Six-state clock model on the tetragonal lattice of chains, with J₁, J₂, J₃ and J₃′

The infinite tetragonal lattice of chains consists of the integer points (x, y, z), with metric R² = 3x² + 3y² + z². Each site has an angle φ that is a multiple of 60°, and H = Σ 2J cos(φᵢ − φⱼ), counting each pair once, with couplings labelled by symmetry class.

class | R² | example | pairs per site
1 | 1 | (0,0,0) to (0,0,1) | 1
2 | 3 | (0,0,0) to (1,0,0) | 2
3 | 4 | (0,0,0) to (1,0,1), Δz = ±1 | 4
3′ | 4 | (0,0,0) to (0,0,2), Δz = ±2 | 1

Bound the ground-state energy per site, E₀, for (J₁, J₂, J₃, J₃′) = (3, 1, 1, 3), (20, −10, −8, 7) and (8, −4, −3, −3).

With spatial averages C = ⟨2cos(φᵢ − φⱼ)⟩, the energy per site is E = J₁C₁ + 2J₂C₂ + 4J₃C₃ + J₃′C₃′. An inequality that holds in every state of a small cluster can be averaged over all the cluster's symmetry images. That makes it a linear constraint on these moments in any configuration, periodic or not. Below, a, b, c, … are the values on a cluster's sites, in order, and brackets give the classes of their pairs. Each step adds a constraint that the last optimum violates, and minimizes E again. The steps were picked from a wider search, with the final certificate known.

For (3, 1, 1, 3), E = 3C₁ + 2C₂ + 4C₃ + 3C₃′. Term by term, E ≥ −24 at the moments (C₁, C₂, C₃, C₃′) = (−2, −2, −2, −2).
On the straight row a (0,0,0), b (0,0,1), c (0,0,2) [ab, bc in class 1; ac in 3′], with [ab] for 2cos(a − b), [ab] + 2[ac] + [bc] ≥ −4 in all 6³ states, so L₁ = 2 + C₁ + C₃′ ≥ 0. It was −2 at the last optimum; now linear programming gives E ≥ −18 at (−2, −2, −2, 0).
On the right triangle a (0,0,0), b (1,0,0), c (0,0,1) [ac in 1; ab in 2; bc in 3], 2[ab] + [ac] + [bc] ≥ −4 in all 6³ states, so L₂ = 4 + C₁ + 2C₂ + C₃ ≥ 0. It was −4; now E ≥ −16 at (0, −1, −2, −2).
On (0,0,0), (1,0,1), (0,0,2) [ab, bc in 3; ac in 3′], [ab] + 2[ac] + [bc] ≥ −4 in all 6³ states, so L₃ = 2 + C₃ + C₃′ ≥ 0. It was −2; now E ≥ −14 at (−2, 0, −2, 0).
On the sites of L₂, [ab] + 2[ac] + [bc] ≥ −4 in all 6³ states, so L₄ = 4 + 2C₁ + C₂ + C₃ ≥ 0. It was −2; now E ≥ −12 at (−1, −1, −1, −1).
On a (0,0,−1), b (0,0,0), c (1,0,0), d (0,0,1) [ab, bd in 1; bc in 2; ac, cd in 3; ad in 3′], [ab] + 2[ac] + 2[ad] + [bc] + [bd] + 2[cd] ≥ −6 in all 6⁴ states, so L₅ = 6 + 2C₁ + C₂ + 4C₃ + 2C₃′ ≥ 0. It was −3; now E ≥ −10 at (0, −2, 0, −2).
The certificate is E + 10 = L₁ + L₅ + (2 + C₂), in which no term is negative. From above, a search of periodic cells suggests φ = 300° where 2x + 2y + z ≡ 0, 1 mod 4; otherwise φ = 120° (4-site cell). Per cell 2cos(φᵢ − φⱼ) sums to 0 over 4, −16 over 8, 0 over 16 and −8 over 4 pairs, which matches the optimum, so E₀ = −10.
Relative to the ordering energy (a uniformly random configuration’s energy minus this one’s), 10, the gap went 140%, 80%, 60%, 40%, 20%, 0, and dropping one constraint reopens it to 11% (L₁) or 20% (L₅). For general couplings the multipliers are (J₁ − 4J₃ + J₃′)/2 on L₁, J₁ − J₃′ on L₂, (4J₃ + J₃′ − J₁)/4 on L₅ and (8J₂ + 7J₃′ − 7J₁ − 4J₃)/4 on (2 + C₂). Varying J₃′ alone, the proof holds for 17/7 ≤ J₃′ ≤ 3.

For (20, −10, −8, 7), E = 20C₁ − 20C₂ − 32C₃ + 7C₃′. With L₁ to L₅, E ≥ −144 at (−2, 2, 2, 0).
On the sites of L₂, −[ab] + [ac] − 2[bc] ≥ −4 in all 6³ states, so L₆ = 4 + C₁ − C₂ − 2C₃ ≥ 0. It was −4; now E ≥ −86 at (0, 2, 1, −2).
On the sites of L₂, −2[ab] + [ac] − [bc] ≥ −4 in all 6³ states, so L₇ = 4 + C₁ − 2C₂ − C₃ ≥ 0. It was −1; now E ≥ −250/3 at (0, 4/3, 4/3, −2).
On the sites of L₃, −[ab] + 2[ac] − [bc] ≥ −4 in all 6³ states, so L₈ = 2 − C₃ + C₃′ ≥ 0. It was −4/3; now E ≥ −79 at (−1, 1, 1, −1).
On the rectangle a (0,0,0), b (1,0,0), c (0,0,1), d (1,0,1) [ac, bd in 1; ab, cd in 2; ad, bc in 3], −[ab] + [ac] − [ad] − [bc] + [bd] − [cd] ≥ −4 in all 6⁴ states, so L₉ = 2 + C₁ − C₂ − C₃ ≥ 0. It was −1; now E ≥ −64 at (−2, −2, 2, 0).
On the sites of L₃, −3[ab] + 2[ac] − 3[bc] ≥ −8 in all 6³ states, so L₁₀ = 4 − 3C₃ + C₃′ ≥ 0. It was −2; now E ≥ −59 at (−1, 0, 1, −1).
The certificate is E + 59 = (9/2)L₈ + 20L₉ + (5/2)L₁₀. Take φ = 300° where z ≡ 0 mod 6; φ = 240° for 1; φ = 180° for 2; φ = 120° for 3; φ = 60° for 4; otherwise φ = 0° (6-site cell). Per cell 2cos(φᵢ − φⱼ) sums to 6 over 6, 24 over 12, 24 over 24 and −6 over 6 pairs, and the moments are (1, 2, 1, −1), so E₀ = −59.
Relative to the ordering energy, 59, the gap went 144%, 46%, 41%, 34%, 8.5%, 0, and dropping one constraint reopens it to 5.1% (L₈), 34% (L₉) or 8.5% (L₁₀). The simpler choice of φ = 0° everywhere has moments (2, 2, 2, 2), so the certificate's nonzero term is L₈ = 2, and it lies (9/2)·2 = 9 above the lower bound.

For (8, −4, −3, −3), E = 8C₁ − 8C₂ − 12C₃ − 3C₃′. With L₁ to L₁₀, E ≥ −30 at (−2, −2, 2, 2).
The certificate is E + 30 = 8L₉ + 4(2 − C₃) + 3(2 − C₃′). Take φ = 0° everywhere. Per cell 2cos(φᵢ − φⱼ) sums to 2 over 1, 4 over 2, 8 over 4 and 2 over 1 pairs, and the moments are (2, 2, 2, 2), so E₀ = −30.
Relative to the ordering energy, 30, dropping one constraint reopens the gap to 18% (L₉).

The searches whose results were kept took 0.2 s.